Order of two Bloch levels at Γ in a tetragonal lattice with space group P4/nmm

A particle in the infinite continuum has H = −∇² + V, with

V = 0.2 C₁ + 0.1 C₂ − 0.05 C₃
C₁ = cos z
C₂ = cos 2z
C₃ = sin x sin 2z + sin y sin 2z

The coordinates are the phases bᵢ·r of the cell's reciprocal basis, so ∇² = ∂x² + ∂y² + 0.25∂z², with energies in units of ħ²b₁²/2m. Reciprocal vectors G = (h, j, l) have integer entries, and |G|² = h² + j² + 0.25l².

At Bloch vector k = (0, 0, 0), sector A is even under (x, y, z) → (−x + π, y, z), (y, x, z) and (x + π, y + π, −z). Sector B is even under (−x + π, y, z) and (y, x, z), and odd under (−y, −x, −z). Bound their lowest levels, E_A and E_B, and Δ = E_B − E_A.

Bounds are rounded outwards (lower ones down, upper ones up). Percentages, and bounds on Δ for this V, come from the printed numbers.

Term by term V ≥ −(0.2×1 + 0.1×1 + 0.05×2) = −0.4, and subdividing the cell proves V ≥ v = −0.245.

Sector A has symmetrized waves of kinetic energy 0, 0.25, 1, …, of which seven are needed.

function | kinetic energy t | mean square
f₁ = 1 | 0 | 1
f₂ = cos z | 0.25 | 1/2
f₃ = cos 2z | 1 | 1/2
f₄ = sin x sin z + sin y sin z | 1.25 | 1/2
f₅ = sin x sin 2z + sin y sin 2z | 2 | 1/2
f₆ = cos 3z | 2.25 | 1/2
f₇ = sin x sin 3z + sin y sin 3z | 3.25 | 1/2

C₁f₁ = f₂
C₂f₁ = f₃
C₃f₁ = f₅
Vf₁ = 0.2 f₂ + 0.1 f₃ − 0.05 f₅
C₁f₂ = (1/2) f₁ + (1/2) f₃
C₂f₂ = (1/2) f₂ + (1/2) f₆
C₃f₂ = (1/2) f₄ + (1/2) f₇
Vf₂ = 0.1 f₁ + 0.05 f₂ + 0.1 f₃ − 0.025 f₄ + 0.05 f₆ − 0.025 f₇

So f₁ has energy θ = 0, and squared couplings (after normalization) w₂ = 0.2²/2 = 0.02, w₃ = 0.1²/2 = 0.005 and w₅ = 0.05²/2 = 0.00125. Orthogonal to f₁ and f₂, H ≥ t + v ≥ 1 − 0.245 = 0.755. So E = −0.059 is a lower bound if the Schur complement of H − E on f₁ and f₂ is nonnegative. Each other function lowers that by at most the product of its couplings over t + v − E, which leaves [[a, b], [b, c]], with
a = 0.059 − 0.005/0.814 − 0.00125/1.814 ≥ 0.0521
c = 0.1795 − 0.005/0.814 − 0.0003125/1.064 − 0.00125/2.064 − 0.0003125/3.064 ≥ 0.1723
|b| = |0.1 − 0.005/0.814| ≤ 0.0939
As a > 0 and ac ≥ b², E_A ≥ −0.059. From above, f₁ + u f₂ has energy (0.2 u + 0.15 u²)/(1 + 0.5 u²), and u = −0.56 gives E_A ≤ −0.056.

Sector B starts at t = 0.25, 1, 1, …, of which eight are needed.

function | t | mean square
g₁ = sin z | 0.25 | 1/2
g₂ = sin x + sin y | 1 | 1
g₃ = sin 2z | 1 | 1/2
g₄ = sin x cos z + sin y cos z | 1.25 | 1/2
g₅ = sin 3z | 2.25 | 1/2
g₆ = sin x cos 3z + sin y cos 3z | 3.25 | 1/2
g₇ = sin 4z | 4 | 1/2
g₈ = sin x cos 4z + sin y cos 4z | 5 | 1/2

C₁g₁ = (1/2) g₃
C₂g₁ = −(1/2) g₁ + (1/2) g₅
C₃g₁ = (1/2) g₄ − (1/2) g₆
Vg₁ = −0.05 g₁ + 0.1 g₃ − 0.025 g₄ + 0.05 g₅ + 0.025 g₆
C₁g₃ = (1/2) g₁ + (1/2) g₅
C₂g₃ = (1/2) g₇
C₃g₃ = (1/2) g₂ − (1/2) g₈
Vg₃ = 0.1 g₁ − 0.025 g₂ + 0.1 g₅ + 0.05 g₇ + 0.025 g₈

Here θ = 0.25 − 0.05 = 0.2, and w₃ = 0.1² = 0.01, w₄ = 0.025² = 0.000625, w₅ = 0.05² = 0.0025 and w₆ = 0.025² = 0.000625. Keeping g₁ and g₃, with E = 0.1858 below 1 − 0.245:
a = 0.0142 − 0.000625/0.8192 − 0.0025/1.8192 − 0.000625/2.8192 ≥ 0.01184
c = 0.8142 − 0.00125/0.5692 − 0.01/1.8192 − 0.0025/3.5692 − 0.000625/4.5692 ≥ 0.80566
|b| = |0.1 − 0.005/1.8192| ≤ 0.09726
As a > 0 and ac ≥ b², E_B ≥ 0.1858. From above, g₁ + u g₃ has energy (0.2 + 0.2 u + u²)/(1 + u²), and u = −0.12 gives E_B ≤ 0.1877.

So far 0.2418 ≤ Δ ≤ 0.2467, which already puts A lower. Now let P project on a sector's n functions of least kinetic energy, listed above or not. Ritz's upper bound ignores the rest. Schur's lower bound keeps the couplings to them, but lowers V to −0.245 among them. Aronszajn's lowers W = V + 0.245 ≥ 0 to WP(PWP)⁻¹PW, and also bounds the second level, which Temple's inequality needs.

sector | n | Ritz (upper) | Schur | Aronszajn | Temple | (upper − best lower)/splitting | time
A | 1 | 0.00 | −0.15 | −0.11 | −0.15 | 45% | 4 ms
A | 3 | −0.05696 | −0.05789 | −0.05788 | −0.06130 | 0.38% | 4 ms
A | 8 | −0.057779 | −0.057815 | −0.057814 | −0.058056 | 0.014% | 4 ms
A | 19 | −0.05781144 | −0.05781151 | −0.05781151 | −0.05781242 | 2.9×10⁻⁵% | 5 ms
B | 1 | 0.200 | 0.180 | 0.182 | 0.175 | 7.4% | 5 ms
B | 3 | 0.1877 | 0.1858 | 0.1859 | 0.1838 | 0.74% | 4 ms
B | 7 | 0.18641 | 0.18614 | 0.18615 | 0.18540 | 0.11% | 5 ms
B | 16 | 0.18616599 | 0.18616582 | 0.18616582 | 0.18616460 | 7.0×10⁻⁵% | 5 ms

Hence 0.24397726 ≤ Δ ≤ 0.24397750, and A is lower. Among all the levels at this k (uncertified), E_A is band 1 and E_B is band 2.

First-order perturbation theory gives Δ = 0.2. Second order gives 0 − 0.02/0.25 − 0.005/1 − 0.00125/2 ≈ −0.08563 for A, which is provably too low, by about 11% of |Δ|. For B it gives 0.2 − 0.01/0.75 − 0.000625/1 − 0.0025/2 − 0.000625/3 ≈ 0.18458, which is provably too low, by about 0.65% of |Δ|.

With λV in place of V, the two unrounded second-order sums predict Δ ≈ 0.25 − 0.05 λ + 0.07021 λ².

λ | predicted | certified Δ
−1 | 0.370 | [0.368, 0.369]
0.25 | 0.242 | [0.241, 0.242]
0.5 | 0.243 | [0.239, 0.240]
1 | 0.270 | [0.243, 0.244]
2 | 0.431 | [0.262, 0.263]
4 | 1.17 | [0.285, 0.286]